Coupled CH₃ tops in dimethylamine

In dimethylamine (SMILES CNC), top 1 is a CH₃ on N and top 2 a CH₃ on N. Let φᵢ be top i's angle from the potential's minimum, right-handed about the bond that points out to it. With pᵢ = −i∂/∂φᵢ, yᵢ = 1 − cos 3φᵢ and sᵢ = sin 3φᵢ, the model on the torus is, in cm⁻¹,

H = 6.58p₁² + 6.58p₂² − 2.24p₁p₂ + 601y₁ + 601y₂ − 26y₁y₂ + 8s₁s₂.

The potential was fitted to MP2/def2-TZVPP energies of relaxed structures (rms error 8 cm⁻¹), and the kinetic terms come from the moments of inertia; the rounded numbers define H. Each pᵢ is conserved modulo 3. Let E(σ₁,σ₂) be the lowest level with pᵢ ≡ σᵢ, and bound E(0,0), E(1,0), E(1,1) and E(1,−1) well enough to order them. All claims are about this model, not about experiment.

Bounds, including derived ones and the separated tops' levels, are rounded outwards (lower ones down, upper ones up), unless marked ≈. The percentage comes from the printed numbers.

First separate the tops, using −2.24p₁p₂ ≥ −1.12(p₁² + p₂²), −26y₁y₂ ≥ −13(y₁² + y₂²) and 8s₁s₂ ≥ −4(s₁² + s₂²), with y² = 2y − s². Then H ≥ h₁ + h₂, with h₁ = 5.46p₁² + 575y₁ + 9s₁² and h₂ the same for top 2. Plane waves with a bounded tail give their two lowest levels from below: h₁ has 117.283 and 344.608 for σ = 0, and 117.283 and 344.607 for σ = ±1. The sum of the two tops' lowest levels bounds a sector's lowest level. The smaller sum with one top excited, β, bounds its next level.

sector | separable bound | β
(0,0) | 234.566 | 461.891
(1,0) | 234.566 | 461.89
(1,1) | 234.566 | 461.89
(1,−1) | 234.566 | 461.89

Against the upper bound E(0,0) ≤ 257.798643 found below, this is 23.2 too low (9.0% of E(0,0), in 300 ms), whereas the product state closest to the last Ritz vector below gives E(0,0) ≤ 258.9, 1.1 higher. Switching on one coupling at a time (uncertified), −2.24p₁p₂ moves the level by −0.92 and leaves a slack of 22; −26y₁y₂ moves the level by −0.32 and leaves a slack of 0.59; 8s₁s₂ moves the level by −0.0044 and leaves a slack of 1.5.

In waves with pᵢ = σᵢ + 3kᵢ, the diagonal is the kinetic energy plus 1176, and the elements for a step in (p₁, p₂) are −287.5 for ±(3, 0), −287.5 for ±(0, 3), −8.5 for ±(3, 3) and −4.5 for ±(3, −3). Keep |kᵢ| ≤ M. The Ritz vector's mean and variance, evaluated exactly, go into Temple's inequality with β. In the table it first beats the separable bound at M = 3, where it is 259.302 − 1879.5/(461.891 − 259.302) ≈ 250.02 for E(0,0). Differences between sectors are taken before the levels' bounds are rounded.

M | E(0,0) | E(1,0) − E(0,0) | E(1,1) − E(1,−1) | time
1 | [−1080, 407] | [−1635, 1492] | [−1776, 1882] | –
2 | [189, 278] | [−92, 91] | [−99, 100] | 20 ms
3 | [250.0, 259.4] | [−11, 10] | [−13, 13] | 30 ms
4 | [257.36, 257.86] | [−0.7, 0.6] | [−0.8, 0.8] | 50 ms
5 | [257.786, 257.800] | [−0.019, 0.014] | [−0.025, 0.025] | 200 ms
6 | [257.79847, 257.79866] | [−0.00026, 0.00023] | [−0.00042, 0.00042] | 100 ms
7 | [257.798640, 257.798643] | [2.93×10⁻⁵, 3.37×10⁻⁵] | [−4.1×10⁻⁶, 4.1×10⁻⁶] | 100 ms
8 | [257.798642, 257.798643] | [3.2023×10⁻⁵, 3.2048×10⁻⁵] | [−2.5×10⁻⁸, 2.5×10⁻⁸] | 100 ms
9 | [257.798642, 257.798643] | [3.2039×10⁻⁵, 3.2040×10⁻⁵] | [−2.2×10⁻¹⁰, −0.2×10⁻¹⁰] | 300 ms
10 | [257.798642, 257.798643] | [3.2039×10⁻⁵, 3.2040×10⁻⁵] | [−1.2042×10⁻¹⁰, −1.1992×10⁻¹⁰] | 300 ms
11 | [257.798642, 257.798643] | [3.2039×10⁻⁵, 3.2040×10⁻⁵] | [−1.2018×10⁻¹⁰, −1.2017×10⁻¹⁰] | 400 ms

The sign of E(1,0) − E(0,0) is fixed at M = 7 and the sign of E(1,1) − E(1,−1) is fixed at M = 9. The last row's bounds also put E(1,1) − E(1,0) in [3.2039×10⁻⁵, 3.2040×10⁻⁵], so the order in dimethylamine is E(0,0) < E(1,0) < E(1,1) < E(1,−1). The splitting E(1,0) − E(0,0) is 960.50 to 960.54 kHz. For independent tops the splittings would add; here the mean of E(1,±1) departs from that by an amount in [−1.53×10⁻¹⁰, −1.52×10⁻¹⁰]. Alone, and uncertified, −2.24p₁p₂ would make E(1,1) − E(1,−1) equal to −8.3×10⁻¹¹, and 8s₁s₂ to −1.3×10⁻¹⁶.

Gaps and ratios use the printed bounds unless stated. Intermediate decimals and uncertified values are each rounded from full precision. The conclusions use the row M = 11.